Testing ten moments of five fermion modes

The c are fermion operators, and n = c†c. Does any state have these means?
  (a) ⟨n₂⟩ = 0.85, ⟨n₄⟩ = 0.8, ⟨n₅⟩ = 0.45, ⟨n₁n₄⟩ = 0.65, ⟨n₂n₃⟩ = 0.3, ⟨c†₁c₄⟩ = −0.35, ⟨c†₂c₃⟩ = 0.2, ⟨n₅c†₁c₄⟩ = −0.15, ⟨n₅c†₂c₃⟩ = −0.15, ⟨c†₁c†₂c₄c₃⟩ = 0.2
  (b) ⟨n₂⟩ = 0.52, ⟨n₄⟩ = 0.44, ⟨n₅⟩ = 0.8, ⟨n₁n₄⟩ = 0.24, ⟨n₂n₃⟩ = 0.16, ⟨c†₁c₄⟩ = 0.2, ⟨c†₂c₃⟩ = −0.28, ⟨n₅c†₁c₄⟩ = 0.2, ⟨n₅c†₂c₃⟩ = −0.2, ⟨c†₁c†₂c₄c₃⟩ = 0.04
  (c) ⟨n₂⟩ = 0.74, ⟨n₄⟩ = 0.26, ⟨n₅⟩ = 0.68, ⟨n₁n₄⟩ = 0.1, ⟨n₂n₃⟩ = 0.42, ⟨c†₁c₄⟩ = 0.18, ⟨c†₂c₃⟩ = −0.1, ⟨n₅c†₁c₄⟩ = 0.1, ⟨n₅c†₂c₃⟩ = 0.3, ⟨c†₁c†₂c₄c₃⟩ = 0.08
  (d) ⟨n₂⟩ = 0.24, ⟨n₄⟩ = 0.84, ⟨n₅⟩ = 0.04, ⟨n₁n₄⟩ = 0.04, ⟨n₂n₃⟩ = 0.14, ⟨c†₁c₄⟩ = −0.08, ⟨c†₂c₃⟩ = 0.28, ⟨n₅c†₁c₄⟩ = 0, ⟨n₅c†₂c₃⟩ = 0, ⟨c†₁c†₂c₄c₃⟩ = −0.16

(a) For A = x₁ + x₂·c†₁c₄ + x₃·c†₃c₂ + x₄·n₅ with real x, every state has ⟨A†A⟩ = xᵀMx ≥ 0 (the G condition). Here Mᵢⱼ is the real part of ⟨Oᵢ†Oⱼ⟩, for the operators O in A. The given means are real, so the adjoint of each operator has the same mean:
  M₁₁ = 1; M₁₂ = ⟨c†₁c₄⟩; M₁₃ = ⟨c†₂c₃⟩; M₁₄ = ⟨n₅⟩
  M₂₂ = ⟨n₄⟩ − ⟨n₁n₄⟩; M₂₃ = −⟨c†₁c†₂c₄c₃⟩; M₂₄ = ⟨n₅c†₁c₄⟩
  M₃₃ = ⟨n₂⟩ − ⟨n₂n₃⟩; M₃₄ = ⟨n₅c†₂c₃⟩
  M₄₄ = ⟨n₅⟩
With the given numbers, M = [[1, −0.35, 0.2, 0.45], [−0.35, 0.15, −0.2, −0.15], [0.2, −0.2, 0.55, −0.15], [0.45, −0.15, −0.15, 0.45]]. No principal 2 × 2 minor is negative. Completing squares,
  20xᵀMx = (1/3)(−7x₁ + 3x₂ − 4x₃ − 3x₄)² + (1/6)(2x₁ − 7x₃ + 6x₄)² + 3(x₁ − x₃)² − (11/2)x₃².

The squared forms are independent, so a negative coefficient makes xᵀMx negative for some x, and no state has these means. For example, A = n₅ + 2c†₁c₄ + c†₃c₂ demands ⟨n₂⟩ + 4⟨n₄⟩ + ⟨n₅⟩ − 4⟨n₁n₄⟩ − ⟨n₂n₃⟩ + 4⟨n₅c†₁c₄⟩ + 2⟨n₅c†₂c₃⟩ − 4⟨c†₁c†₂c₄c₃⟩ ≥ 0, but 0.85 + 4·0.8 + 0.45 − 4·0.65 − 0.3 + 4·(−0.15) + 2·(−0.15) − 4·0.2 = −0.1.

(b) With the given numbers, M = [[1, 0.2, −0.28, 0.8], [0.2, 0.2, −0.04, 0.2], [−0.28, −0.04, 0.36, −0.2], [0.8, 0.2, −0.2, 0.8]]. Completing squares,
  25xᵀMx = (5/4)(4x₁ + x₂ − x₃ + 4x₄)² + (1/5)(5x₁ − 2x₃)² + (1/60)(15x₂ + x₃)² + (104/15)x₃².

No square has a negative coefficient, which proves nothing by itself. But the means are those of −2|11010⟩ − |11001⟩ + |10110⟩ + 3|10101⟩ + |10011⟩ − 2|01101⟩ + 2|01011⟩ − |00111⟩ (created in the order of the modes), of squared norm 25.

(c) With the given numbers, M = [[1, 0.18, −0.1, 0.68], [0.18, 0.16, −0.08, 0.1], [−0.1, −0.08, 0.32, 0.3], [0.68, 0.1, 0.3, 0.68]]. Completing squares,
  50xᵀMx = (1/8)(9x₁ + 8x₂ − 4x₃ + 5x₄)² + (1/56)(−x₁ + 28x₃ + 35x₄)² + (1/9)(29x₁ + 9x₄)² − (3376/63)x₁².

No state has these means: A = 1 − n₅ + c†₃c₂ demands 1 + ⟨n₂⟩ − ⟨n₅⟩ + 2⟨c†₂c₃⟩ − ⟨n₂n₃⟩ − 2⟨n₅c†₂c₃⟩ ≥ 0, but 1 + 0.74 − 0.68 + 2·(−0.1) − 0.42 − 2·0.3 = −0.16.

(d) With the given numbers, M = [[1, −0.08, 0.28, 0.04], [−0.08, 0.8, 0.16, 0], [0.28, 0.16, 0.1, 0], [0.04, 0, 0, 0.04]]. Completing squares,
  50xᵀMx = 2(x₁ + x₄)² + (1/5)(14x₁ + 8x₂ + 5x₃)² + (44/5)(x₁ − 3x₂)² − 52x₂².

No state has these means: A = 1 − n₅ + c†₁c₄ − 3c†₃c₂ demands 1 + 9⟨n₂⟩ + ⟨n₄⟩ − ⟨n₅⟩ + 2⟨c†₁c₄⟩ − 6⟨c†₂c₃⟩ − ⟨n₁n₄⟩ − 9⟨n₂n₃⟩ − 2⟨n₅c†₁c₄⟩ + 6⟨n₅c†₂c₃⟩ + 6⟨c†₁c†₂c₄c₃⟩ ≥ 0, but 1 + 9·0.24 + 0.84 − 0.04 + 2·(−0.08) − 6·0.28 − 0.04 − 9·0.14 + 6·(−0.16) = −0.14.